A static Holstein distortion of the Hubbard model on the chain at n = 1

Spin-½ electrons move on an infinite one-dimensional lattice with sites A and B in each cell. Each cell's bonds, with the far end's cell offset in brackets, are A–B, B–A(1). Each site has two bonds.

  H = −Σ_bonds t T_ij + Σ_sites (U/2) q_i²,

with T_ij = Σ_σ (c†_iσ c_jσ + h.c.) and q_i = n_i − 1. Here t = 1 and U = 8. There is n = 1 electron per site, and e is the ground-state energy per site. A static distortion adds u n_i to H on A, and subtracts it on B, at an elastic cost Ku² per site, with |u| ≤ 4. For which K does the minimum of Φ = e(u) + Ku² provably lie at u ≠ 0, and where?

Bounds on e, Φ and |u| are rounded outwards (lower ones down, upper ones up), and the limits on K down; a tiny safety margin can shift even round values. Gaps come from the printed numbers.

Lower bounds come from Anderson's argument. In a symmetry-averaged state equivalent terms have equal means, so one cell of H − μ Σ q_i has the same mean as any cluster operator h with the same total coefficient for each type of term. That mean is at least the lowest level of h over all particle numbers. All sites are equivalent. At u ≠ 0 only the symmetries that keep the distortion count, so some types split. The coefficients are optimized on the sites A0 B0 A1 B1, and then on A0 B0 A1 B1 A2 B2 A3, there with T_ij and S_i·S_j allowed on further pairs (S_i the spin at i), in 2 s a point. Sites are named by position, so B1 is site B of cell 1. Upper bounds are from matrix-product states of bond dimension up to 56. The gap between the two is given relative to the energy 0.3275 that the undistorted trial state gains over uncorrelated sites, filled at random so as to minimize just the on-site terms. These have energy 0.

At u = 0, with sites numbered from 1 as listed, the coefficients on four sites round to
  h = −(T_12 + T_34)/2 − T_23 + 0.35(q_1² + q_4²)/2 + 7.65(q_2² + q_3²)/2.
With 0, 1, 2, … electrons the lowest levels are about 8.00, 3.12, −0.28, −0.53, −0.752, −0.53, −0.28, 3.12, 8.00. The proved minimum gives e ≥ −0.7522/2 = −0.3761.

At u = 2, the coefficients on four sites, at μ = 0, round to
  h = −0.5 T_12 − T_23 − 0.5 T_34 + 0.26 q_1² + 3.74 q_3² + 3.75 q_2² + 0.25 q_4² + 0.13 q_1 + 1.87 q_3 − 1.88 q_2 − 0.12 q_4.
The levels are about 8.00, 2.08, −0.31, −0.71, −0.945, −0.71, −0.29, 2.10, 8.00. The proved minimum gives e ≥ −0.9455/2 ≥ −0.4728.

The table's other lower bounds, including all those on 7 sites, come from separate certificates that are not shown. Unless stated otherwise, what follows uses the better lower bound in each row.
u | lower bound, 4 sites | lower bound, 7 sites | upper bound | gap
0 | −0.3761 | −0.3347 | −0.3275 | 2.2%
0.25 | −0.3774 | −0.3359 | – | –
0.5 | −0.3812 | −0.3390 | −0.3315 | 2.3%
1 | −0.3972 | −0.3519 | −0.3440 | 2.4%
1.5 | −0.4263 | −0.3756 | −0.3667 | 2.7%
2 | −0.4728 | −0.4135 | −0.4027 | 3.3%
2.5 | −0.5437 | −0.4728 | −0.4582 | 4.5%
3 | −0.6500 | −0.5671 | −0.5447 | 6.8%
4 | −1.0196 | −0.9486 | – | –

The lattice distorts if some trial state has Φ below the lower bound at u = 0:
  u = 0.5: −0.3315 is too high
  u = 1: (−0.3347 + 0.3440)/1² proves it for K < 0.009
  u = 1.5: (−0.3347 + 0.3667)/1.5² proves it for K < 0.014
  u = 2: (−0.3347 + 0.4027)/2² proves it for K < 0.017
  u = 2.5: (−0.3347 + 0.4582)/2.5² proves it for K < 0.019
  u = 3: (−0.3347 + 0.5447)/3² proves it for K < 0.023
So u ≠ 0 for every K < 0.023. The bound from four sites would reach K < 0.018. If the trial energy at u = 0 were exact, the limit would be 0.024.

A symmetry reverses u, and e is concave in u since H is linear in it. So between grid points e lies above the chords of the lower bounds. At K = 0.019 the best trial state has Φ ≤ −0.5447 + 0.019 × 3² ≤ −0.3737.
range of u | slope of the chord | Φ is at least | verdict
0 to 0.25 | −0.0048 | −0.3351 | excluded
0.25 to 0.5 | −0.0124 | −0.3349 | excluded
0.5 to 1 | −0.0258 | −0.3349 | excluded
1 to 1.5 | −0.0474 | −0.3341 | excluded
1.5 to 2 | −0.0758 | −0.3376 | excluded
2 to 2.5 | −0.1186 | −0.3541 | excluded
2.5 to 3 | −0.1886 | −0.3961 | possible
3 to 4 | −0.3815 | −0.6446 | possible
Solving for the crossings, and rounding outwards, leaves 2.71 ≤ |u| ≤ 4.

At K = 0.013, u = 3 gives Φ ≤ −0.4277, which leaves 2.8 ≤ |u| ≤ 4. At K = 0.04, u = 0 gives Φ ≤ −0.3275, which leaves |u| ≤ 0.59. At K = 0.1, u = 0 gives Φ ≤ −0.3275, which leaves |u| ≤ 0.31.